The saturation field of the Kondo–Hubbard model on the square lattice

Spin-½ electrons move on an infinite two-dimensional lattice. Each site i also has a localized spin ½, labelled i′. The bond vectors, in the lattice basis, are (1,0), (0,1). Each site has four bonds.

  H = −Σ_bonds t T_ij + Σ_sites [(U/2) q_i² + J_K S_i·S_i′],

with T_ij = Σ_σ (c†_iσ c_jσ + h.c.), q_i = n_i − 1 and S_i the spin at i. Here t = 1, U = 10 and J_K = −8. There is n = 1 electron per site. A field adds −ω times the total Sᶻ. What is the least ω = ω_c at which the state with all spins up is a ground state?

Bounds are rounded outwards (lower ones down, upper ones up), and Lanczos's values of Δ up. Percentages come from the printed bounds.

A lower bound on ω_c. The polarized state cannot hop, and is an eigenstate of H with energy −2 per site. If one flipped spin changes H by Δ, a dilute gas of them wins for ω < −Δ. Apply S⁻_i + S⁻_i′, summed over the cells R with phase exp(ik·R) at k = (π, π). Lanczos's recursion from this state has the diagonal elements 0, 14, 86/7, 22346/1561, ≈15.172 and squared couplings 8, 28, 892/49, ≈13.164. Numbers marked ≈ are rounded from exact fractions, which the later steps use. Two vectors give Δ = 7 − √(49 + 8) ≤ −0.5498, and further ones −0.6412, −0.6523 and −0.6530.
A larger basis has every configuration, up to translation, that H reaches in a few steps from a flip within one site. With 146 of them, the lowest Δ is about 0.000 at k = (0, 0), −0.145 at (0, π/2), −0.296 at (0, π), −0.148 at (π/3, π/3), −0.474 at (2π/3, 2π/3), −0.471 at (π, π/2) and −0.653 at (π, π). At k = (π, π) the proved bounds are:
steps | configurations | ω_c is at least
1 | 6 | 0.5859
2 | 14 | 0.6474
3 | 26 | 0.6526
4 | 42 | 0.6530
6 | 86 | 0.6531
Going on to 314 configurations adds nothing at this precision.
The flip can also fall apart. A hole at k = (π, π) changes H by at most 3.0000, and a distant down electron at k = (0, 0) by at most 3.0000, which together prove nothing.

An upper bound. Spread the terms of one cell of H − ωSᶻ over equivalent places in a cluster operator h. The whole is then a positive sum of symmetric copies of h, so if all spins up is lowest in each, it is an exact ground state. The table has the least ω for which this was proved, with each type of term's total shared equally and with the shares optimized. Sites are named by position, so 10 is the site at (1,0).
row | sites | bonds | equal weights | optimized | excess over 0.6531 | seconds
(a) | 00 01 | 1 | 2.402 | 2.402 | 268% | <0.1
(b) | 00 01 10 | 2 | 2.176 | 1.610 | 147% | 0.1
(c) | 00 01 10 11 | 4 | 1.381 | 1.381 | 111% | 0.5
(d) | 00 01 02 11 | 3 | 2.388 | 1.222 | 87% | 0.6

Row (a), with sites numbered from 1 as listed, has bonds 12. At ω = 2.41, take
  h = −2 T_12 − 8(S_1·S_1′ + S_2·S_2′)/2 + 5(q_1² + q_2²)/2 − 2.41(Sᶻ_1 + Sᶻ_2)/2 − 2.41(Sᶻ_1′ + Sᶻ_2′)/2.
All spins up has −4.41. With Sᶻ lower by ½, 1, 3/2, … the lowest levels exceed that by about 2.10, 0.004, 3.31, 0.92, 4.51, 2.41, 5.72, 4.82. So ω_c ≤ 2.41. The table's 2.402 has a separate certificate, not shown, with less rounded coefficients.

Row (b) has bonds 12 13. At ω = 1.61, take
  h = −2(T_12 + T_13)/2 − 3.216 S_1·S_1′ − 4.784(S_2·S_2′ + S_3·S_3′)/2 + 4.542 q_1² + 0.458(q_2² + q_3²)/2 − 0.917 Sᶻ_1 − 0.693(Sᶻ_2 + Sᶻ_3)/2 − 0.647 Sᶻ_1′ − 0.963(Sᶻ_2′ + Sᶻ_3′)/2.
All spins up has −3.61. The levels exceed that by about 0.61, 0.0003, 0.76, 0.29, 1.12, 0.62, 1.57, 0.97, 2.46, 1.92, 3.44, 3.22. So ω_c ≤ 1.61.

Row (c) has bonds 12 13 24 34. At ω = 1.39, take
  h = −2(T_12 + T_13 + T_24 + T_34)/4 − 8(S_1·S_1′ + S_2·S_2′ + S_3·S_3′ + S_4·S_4′)/4 + 5(q_1² + q_2² + q_3² + q_4²)/4 − 1.39(Sᶻ_1 + Sᶻ_2 + Sᶻ_3 + Sᶻ_4)/4 − 1.39(Sᶻ_1′ + Sᶻ_2′ + Sᶻ_3′ + Sᶻ_4′)/4.
All spins up has −3.39. The levels exceed that by about 0.92, 0.002, 1.21, 0.19, 1.55, 0.44, 1.90, 0.75, 2.25, 1.14, 2.59, 1.58, 2.95, 2.09, 3.36, 2.78. So ω_c ≤ 1.39. The table's 1.381 has a separate certificate.

Row (d) has bonds 12 23 24. At ω = 1.23, take
  h = −2(T_12 + T_23 + T_24)/3 − 5.339(S_1·S_1′ + S_3·S_3′ + S_4·S_4′)/3 − 2.661 S_2·S_2′ + 0.438(q_1² + q_3² + q_4²)/3 + 4.562 q_2² − 0.461(Sᶻ_1 + Sᶻ_3 + Sᶻ_4)/3 − 0.769 Sᶻ_2 − 0.821(Sᶻ_1′ + Sᶻ_3′ + Sᶻ_4′)/3 − 0.409 Sᶻ_2′.
All spins up has −3.23. The levels exceed that by about 0.41, 0.002, 0.50, 0.13, 0.67, 0.28, 0.85, 0.45, 1.05, 0.62, 1.30, 0.80, 1.98, 1.51, 2.69, 2.46. So ω_c ≤ 1.23. The table's 1.222 has a separate certificate.

Row (d) is best, and equal weights reach only 1.381. Result: 0.6531 ≤ ω_c ≤ 1.222. So no larger complex can lie more than 0.5689 per flip below the best of the trial states. The upper bound comes from the separate certificate for row (d).